Eleven quantum particles joined as two 5-cliques linked through 1 particle: bounds from springs

Eleven distinguishable particles of mass 1, except that numbers 1, 2, 3, 4, 7, 8, 9 and 10 have mass 2, move in the three-dimensional continuum at zero total momentum. They are bonded along 1–2, 1–3, 1–4, 1–5, 2–3, 2–4, 2–5, 3–4, 3–5, 4–5, 5–11, 6–7, 6–8, 6–9, 6–10, 6–11, 7–8, 7–9, 7–10, 8–9, 8–10, 9–10, and H = Σpᵢ²/2mᵢ + Σ_bonds v(r), with ħ = 1. Bound the ground-state energy E for v = ln r and v = r.

Bounds are rounded outwards (lower ones down, upper ones up), and the constants in their formulas in the safe direction. Percentages come from the printed numbers.

If the kinetic energy is at least Σap², with each p conjugate to its bond, then E is at least the sum of the lowest levels e(a) of ap² + v. The naive split divides each particle's 1/2m equally among its bonds. Any springs kr²/2 on the bonds give a split that wastes nothing: if their ground state has ⟨r²⟩ = (3/2)D on a bond, then a = kD²/2 and p = Σₗ⟨rₗ·r⟩pₗ/⟨r²⟩ (optimized Hall–Post). In the tables D, a and e are rounded down in turn, and sums count each bond of a row. For k = 1 the normal modes' z = ω² solve (2z − 5)⁶(2z² − 11z + 1)(2z² − 15z + 19) = 0, and are 0.0925, 1.61, 2.50, 2.50, 2.50, 2.50, 2.50, 2.50, 5.41, 5.89, so Σω = ΣD ≈ 15.81.
bonds | naive a | D | a
1–2, 1–3, 1–4, 2–3, 2–4, 3–4, 7–8, 7–9, 7–10, 8–9, 8–10, 9–10 | 1/16 + 1/16 = 1/8 | 0.63245 | 0.19999
1–5, 2–5, 3–5, 4–5, 6–7, 6–8, 6–9, 6–10 | 1/16 + 1/10 = 13/80 | 0.74110 | 0.27461
5–11, 6–11 | 1/10 + 1/4 = 7/20 | 1.14729 | 0.65813

For v = ln r, scaling gives e(a) ≥ 1.04433 + (ln a)/2. The best springs obey k ∝ 1/D, solved by iteration (0.1 s) and rounded.
bond | naive e | e at k = 1 | tuned k | D | a | e
1–2 (×12) | 0.004 | 0.239 | 1 | 0.64684 | 0.20920 | 0.262
1–5 (×8) | 0.135 | 0.398 | 0.78 | 0.82665 | 0.26650 | 0.383
5–11 (×2) | 0.519 | 0.835 | 0.35 | 1.84178 | 0.59362 | 0.783
Summing over bonds gives E ≥ 2.166 (naive), 7.722 (k = 1) and 7.774 (tuned k). Parabolas α + 1.07 kr²/2 that touch v lie above it, so envelope theory gives Σα + (3/2)Σω ≤ −9.700 + 21.315 × √1.07, and E ≤ 12.349. A Gaussian with variances sD has ⟨H⟩ ≤ 5.3287/s + 11 ln s + 5.2614, so E ≤ 8.289 at s = 0.484. Write it as exp(−ρ²/4s). Any function of this hyperradius ρ sees at most −0.71050∇² + 22 ln ρ − 31.781 in 30 dimensions, the operator that reproduces those terms, so E ≤ 8.228.
Thus 7.774 ≤ E ≤ 8.228. Relative to ⟨T⟩ = 11, the three splits fall short by 55%, 4.6% and 4.1%, and the envelope misses by 37%. Tuning the springs closes 10% of the gap left at k = 1.

For v = r, scaling gives e(a) ≥ 2.3381 a^(1/3). The best springs obey k ∝ 1/√D, solved by iteration (0.1 s) and rounded.
bond | naive e | e at k = 1 | tuned k | D | a | e
1–2 (×12) | 1.169 | 1.36730 | 1 | 0.63822 | 0.20366 | 1.37561
1–5 (×8) | 1.275 | 1.51973 | 0.91 | 0.77285 | 0.27177 | 1.51448
5–11 (×2) | 1.647 | 2.03376 | 0.68 | 1.36513 | 0.63361 | 2.00818
Summing over bonds gives E ≥ 27.522 (naive), 32.63296 (k = 1) and 32.63952 (tuned k). Parabolas α + 1.03 kr²/2 that touch v lie above it, so envelope theory gives Σα + (3/2)Σω ≤ 11.521 + 22.713 × √1.03, and E ≤ 34.573. A Gaussian with variances sD has ⟨H⟩ ≤ 5.6782/s + 30.251 √s, so E ≤ 32.734 at s = 0.52. Functions of its hyperradius see at most −0.75710∇² + 5.5693 ρ in 30 dimensions, so E ≤ 32.722.
Thus 32.63952 ≤ E ≤ 32.722. Relative to the best upper bound, the three splits fall short by 16%, 0.27% and 0.25%, and the envelope misses by 5.7%. Tuning the springs closes 7% of the gap left at k = 1.